A sum of squares for a Heisenberg magnet on a bow tie

Site i has spin sᵢ and spin vector Sᵢ (ħ = 1). Enclose the lowest eigenvalue E₀ of
  H = 2S₁·S₂ − S₁·S₃ + S₂·S₃ − S₃·S₄ + 2S₃·S₅ + 2S₄·S₅, with all spins 1/2

Bounds are rounded outwards (lower ones down, upper ones up). Percentages come from the rounded numbers as printed.

The aim is to write the energy as a constant plus squares A†A, whose means cannot be negative. Write [i j] for 4Sᵢ·Sⱼ. For spins ½, [i j]² = 3 − 2[i j] and [i j][j k] + [j k][i j] = 2[i k]. Let K = 4H = 2[1 2] − [1 3] + [2 3] − [3 4] + 2[3 5] + 2[4 5], and take
  A₁ = 4 + [3 5] + [4 5]
    A₁² = 22 + 6[3 5] + 6[4 5] + 2[3 4]
  A₂ = 7 + 3[1 2] + 10[1 3] + 6[2 3]
    A₂² = 484 + 144[1 2] − 24[1 3] + 72[2 3]
Let W = 24A₁² + A₂², and compare it with the energy term by term:
operator | coefficient in W | in 72K
[1 2] | 144 | 144
[1 3] | −24 | −72
[2 3] | 72 | 72
[3 4] | 24·2 = 48 | −72
[3 5] | 24·6 = 144 | 144
[4 5] | 24·6 = 144 | 144
1 | 24·22 + 484 = 1012 | 0
So 72K = W − 1012 − 48[1 3] − 120[3 4]. As ⟨W⟩ ≥ 0 and each bracket is −3 or 1, 4E₀ ≥ (−1012 − 48 − 120)/72 = −295/18 ≥ −16.3889.

For an upper bound, take 2a + 2b − c, where a = (1,2)(3,5), b = (1,2)(4,5), c = (2,3)(4,5) are products of singlets (↑↓ − ↓↑)/√2, with the free spin up. Between two of them, Sᵢ·Sⱼ is −3/4 or 3/4 times the overlap if their bonds link i to j in an odd or even number of steps, and otherwise 0. So
  ⟨a|H|a⟩ = (3/4)(−2 − 2) = −3
  ⟨a|b⟩ = 1/2, ⟨a|H|b⟩ = (3/8)(−2 − 1 − 2 − 2) = −21/8
  ⟨a|c⟩ = −1/4, ⟨a|H|c⟩ = (−3/16)(−2 − 1 − 1 − 1 − 2 − 2) = 27/16
  ⟨b|H|b⟩ = (3/4)(−2 − 2) = −3
  ⟨b|c⟩ = −1/2, ⟨b|H|c⟩ = (−3/8)(−2 − 1 − 1 − 2) = 9/4
  ⟨c|H|c⟩ = (3/4)(−1 − 2) = −9/4
and ⟨H⟩ = [4·(−3) + 8·(−21/8) − 4·(27/16) + 4·(−3) − 4·(9/4) − 9/4]/[4 + 8·(1/2) − 4·(−1/4) + 4 − 4·(−1/2) + 1] = −63/16 = −3.9375.

Hence −4.0973 ≤ E₀ ≤ −3.9375, a gap of 4.1% of the trial energy's depth below the spectrum's mean (at 0). Numerically (uncertified) E₀ ≈ −3.9809, so the lower bound has 73% of the slack.